Making a bootstrap see the offset charge of a loop of three Josephson junctions

Superconducting islands 1 and 2 and the ground, 0, are joined by the junctions 1–0, 1–2 (flux phase π) and 2–0. A junction of the default area, 1, has capacitance C and Josephson energy 2, in units of e²/2C. A further capacitance C joins each of 1–0 and 2–0. H = 4(n − g)ᵀc⁻¹(n − g) + V, where c is the capacitance matrix in units of C, nⱼ = −i ∂/∂φⱼ counts Cooper pairs, with no cut-off, the offset charges are g = (0.5, 0.5), and
  V = −2 cos φ₁ − 2 cos φ₂ + 2 cos(φ₁ − φ₂).
Bound the ground energy E₀.

Bounds, including those on the charging energy, ε and the shift, are rounded outwards (lower ones down, upper ones up). Gaps and percentages come from the printed numbers.

Here c = [3, −1; −1, 3], so the charging energy at g = 0 is 1.5n₁² + n₁n₂ + 1.5n₂². With the offsets it is 1.5n₁² + n₁n₂ + 1.5n₂² − 2n₁ − 2n₂ + 1. With uⱼ = exp(iφⱼ), n − g has the same commutators as n, so squares alone can't prove more than the ground energy at g = 0. But charges are integers, which makes each of these products P nonnegative:
  n₁(n₁ − 1), n₂(n₂ − 1), (n₁ + n₂ − 1)(n₁ + n₂ − 2), (n₁ − n₂)(n₁ − n₂ − 1)

Subtracting
  0.3n₁(n₁ − 1) + 0.3n₂(n₂ − 1)
leaves the charging energy 1.2n₁² + n₁n₂ + 1.2n₂² − 1.7n₁ − 1.7n₂ + 1, which is at least 0.15 for all real n. Its offset can only raise the energy, so E₀ ≥ 0.15 + min ε, where ε is the local energy of any exp F under 1.2n₁² + n₁n₂ + 1.2n₂² + V. Take
  F = 0.7 cos φ₁ + 0.7 cos φ₂ − 0.7 cos(φ₁ − φ₂)
  ∂₁F = −0.7 sin φ₁ + 0.7 sin(φ₁ − φ₂)
  ∂₂F = −0.7 sin φ₂ − 0.7 sin(φ₁ − φ₂)
  ε = −0.931 − 0.817 cos φ₁ − 0.817 cos φ₂ + 0.294 cos 2φ₁ + 0.245 cos(φ₁ + φ₂) + 0.775 cos(φ₁ − φ₂) + 0.294 cos 2φ₂ − 0.343 cos(2φ₁ − φ₂) − 0.343 cos(φ₁ − 2φ₂) + 0.343 cos(2φ₁ − 2φ₂)
A sum of squares proves ε ≥ −1.77, so E₀ ≥ −1.62. On the charge states (0, 1), (0, 2), (1, −1), (1, 0), (2, 0),
  H = [0.5, −1, 0, 1, 0; −1, 3, 0, 0, 0; 0, 0, 3, −1, 0; 1, 0, −1, 0.5, −1; 0, 0, 0, −1, 3],
and the vector (−0.88, −0.23, 0.26, 1, 0.26) gives E₀ ≤ −0.89.

Level L imposes ⟨O†O⟩ ≥ 0 on products of up to L of V's exponentials, or up to L − 1 and one charge, and ⟨O†PO⟩ ≥ 0 on products of up to L − 1. The duals are checked exactly. The gap is the distance to the best upper bound, relative to the shift E₀(g) − E₀(0) ≈ 0.292.

L | free moments | lower bound without P | with P | gap | seconds
1 | 20 | −1.75 | −1.72 | 2.2 | 0.03
2 | 98 | −1.3988 | −1.2003 | 0.37 | 0.4
3 | 248 | −1.384 | −1.149 | 0.20 | 9

A trial state with all |nⱼ| ≤ 15 gives E₀ ≤ −1.091. At g = 0, the last bound without P and a similar trial state put E₀(0) in [−1.384, −1.383], so the shift lies in [0.234, 0.293]. At level 2 the heaviest term with P is about 0.55 O†PO, with P = n₂(n₂ − 1) and O ≈ 1 + 0.2u₁ − 0.2u₂ − 0.2u₂⁻¹ + 0.2u₁⁻¹ + 0.2u₁u₂⁻¹ + 0.2u₁⁻¹u₂, rounded to tenths and without any smaller terms.

kept at level 2 (selected cases) | lower bound | part of the full gain
no P | −1.3988 | 0%
only ⟨P⟩ ≥ 0 | −1.3802 | 9.4%
only single islands' P | −1.2003 | 100%
only P = n₁(n₁ − 1) | −1.2959 | 51.8%
only P = n₂(n₂ − 1) | −1.2959 | 51.8%
only P = (n₁ + n₂ − 1)(n₁ + n₂ − 2) | −1.3988 | 0%
everything | −1.2003 | 100%

The last optimum without P has ⟨n⟩ = g, and its least ⟨P⟩ is ⟨n₂(n₂ − 1)⟩ = −0.062, which no integer charge allows.

As the first offset varies, with the products P shifted to follow it:

g₁ | E₀, from level 2 and a trial state
0 | [−1.278, −1.236]
0.1 | [−1.277, −1.228]
0.2 | [−1.264, −1.206]
0.3 | [−1.241, −1.170]
0.4 | [−1.214, −1.125]